Building a superpotential for the attractive Hellmann potential, one function at a time

In the continuum in three dimensions, H = −½∇² + V(r) in atomic units, with V(r) = −(1 + 4e^(−0.2r))/r. Bound the lowest level E with ℓ = 0 and with ℓ = 1 by factorizing H. Errors are relative to the binding energy.

Bounds are rounded outwards (lower ones down, upper ones up). Errors come from the printed numbers, unless stated otherwise; those marked "under" are worst cases, rounded up.

For ℓ = 0 and any φ(r), let A = d/dr − 1/r + φ. On reduced radial functions H = ½A†A + L, where L = V + ½(φ′ + 2φ/r − φ²), so E ≥ inf L (Barta), as A†A ≥ 0. If the solution of Au = 0 has a finite norm and energy, it gives the upper bound ⟨L⟩. Maximizing inf L is a convex problem. Of 27 candidate terms, each step adds the one that does best and can be rounded and proved in interval arithmetic, with near ties going to the shorter formula. A few of the others, picked by rank, are compared with it, using unrounded and uncertified optima. The tables give each step's bounds, L at a few radii, and the time to round and prove the lower bound. Errors are measured from the middle of the node count's interval.

1. Alone, a constant leaves an error of 6.6%. Using 1/(1 + r) instead would make it 2.7 times as large, and using e^(−r) instead would make it 3.2 times as large. With φ = 5, L = 4/r − 12.5 − 4e^(−0.2r)/r ≥ −12.5, tightest at r = ∞. Here u = r exp(−5r).
2. Adding 1/(1 + r) removes 93% of the error. That gain would be 99% as large with e^(−r), 54% with 1/r and under 1% with r e^(−r). With φ = 4.85 + 0.18/(1 + r), L = 3.85/r − 11.76125 − 4e^(−0.2r)/r + 0.18/(r(1 + r)) − 0.873/(1 + r) − 0.1062/(1 + r)² ≥ −11.779, tightest at r ≈ 0.20. Here u = r (1 + r)^(−0.18) exp(−4.85r).
3. Adding r e^(−r) removes 97% of the error. That gain would be 99% as large with e^(−2r), 95% with r/√(0.25 + r²) and under 1% with 1/r. With φ = 4.842 + 0.15803/(1 + r) + 0.14r e^(−r), L = 3.842/r − 11.722482 − 4e^(−0.2r)/r + 0.15803/(r(1 + r)) − 0.76518126/(1 + r) − 0.09150174045/(1 + r)² + 0.21e^(−r) − 0.74788r e^(−r) − 0.0221242r e^(−r)/(1 + r) − 0.0098r²e^(−2r) ≥ −11.7252, tightest at r ≈ 0.032 and 0.29.
4. Adding r e^(−4r²) removes 78% of the error. That gain would be 81% as large with r/(0.25 + r²). With φ = 4.84 + 0.16001/(1 + r) + 0.156r e^(−r) − 0.012r e^(−4r²), φ′ = −0.16001/(1 + r)² + 0.156(1 − r)e^(−r) + 0.012(8r² − 1)e^(−4r²) and L ≥ −11.72378, tightest at r ≈ 0.16 and 0.47.

A validated node count gives −11.7233894 < E < −11.7233892.
step | lower | error | upper | error | L(0.03) | L(0.13) | L(0.27) | L(0.47) | L(0.9) | time
1 | −12.5 | 6.6% | −11.723375 | 0.00012% | −11.70 | −11.71 | −11.72 | −11.74 | −11.77 | 5 ms
2 | −11.779 | 0.47% | −11.72327 | 0.0010% | −11.086 | −11.756 | −11.766 | −11.699 | −11.579 | 40 ms
3 | −11.7252 | 0.015% | −11.7233868 | 0.000021% | −11.7251 | −11.7246 | −11.7251 | −11.7230 | −11.6954 | 90 ms
4 | −11.72378 | 0.0033% | −11.72338875 | under 6×10⁻⁶% | −11.72357 | −11.72375 | −11.72369 | −11.72377 | −11.7114 | 0.1 s

Refitting without one term multiplies the final unrounded error by 71 (a constant), 2100 (1/(1 + r)), 43 (r e^(−r)) and 4.7 (r e^(−4r²)).

For ℓ = 1, L = V + ½(φ′ + 4φ/r − φ²).

1. Alone, 1/(5 + r) leaves an error of 9.2%. Using e^(−0.2r) instead would make it 1.2 times as large, and using a constant instead would make it 3.6 times as large. With φ = 14/(5 + r), L = −1/r − 4e^(−0.2r)/r + 28/(r(5 + r)) − 105/(5 + r)² ≥ −2.62, tightest at r ≈ 0.70. Here u = r² (5 + r)⁻¹⁴.
2. Adding r e^(−0.2r) removes 98% of the error. That gain would be 99% as large with r e^(−0.04r²). With φ = 12.5/(5 + r) + 0.47r e^(−0.2r), L = −1/r − 4e^(−0.2r)/r + 1.175e^(−0.2r) − 0.047r e^(−0.2r) + 25/(r(5 + r)) − 0.11045r²e^(−0.4r) − 5.875r e^(−0.2r)/(5 + r) − 84.375/(5 + r)² ≥ −2.4042, tightest at r ≈ 0.98. Here u = r² (5 + r)^(−25/2) exp(11.75e^(−0.2r) + 2.35r e^(−0.2r)).
3. Adding a constant removes 96% of the error. That gain would be 94% as large with r e^(−0.25r²). With φ = 2.8/(5 + r) + 0.0783r e^(−0.2r) + 1.9412, L = 2.8824/r − 1.88412872 − 4e^(−0.2r)/r + 0.19575e^(−0.2r) − 0.15982596r e^(−0.2r) + 5.6/(r(5 + r)) − 5.43536/(5 + r) − 0.003065445r²e^(−0.4r) − 0.21924r e^(−0.2r)/(5 + r) − 5.32/(5 + r)² ≥ −2.39967, tightest at r ≈ 0.57 and 1.5.

A validated node count gives −2.39947117 < E < −2.39947116.
step | lower | error | upper | error | L(0.2) | L(0.56) | L(0.94) | L(1.5) | L(3) | time
1 | −2.62 | 9.2% | −2.368 | 1.3% | −1.18 | −2.58 | −2.55 | −2.26 | −1.54 | 10 ms
2 | −2.4042 | 0.20% | −2.399391 | 0.0033% | −2.3990 | −2.4016 | −2.4042 | −2.3977 | −2.283 | 40 ms
3 | −2.39967 | 0.0083% | −2.39947104 | 5.2×10⁻⁶% | −2.39616 | −2.39965 | −2.39955 | −2.39967 | −2.39343 | 80 ms

At step 3 the dual optimum (uncertified), the lowest-energy distribution that these terms can't rule out, puts probabilities 0.517 and 0.483 at r ≈ 0.566 and 1.50. Its ⟨r⟩ ≈ 1.02 and ⟨V⟩ ≈ −5.45 compare with the true 1.01 and −5.45.

These factorizations alone put the excitation energy between 9.32371 and 9.32431.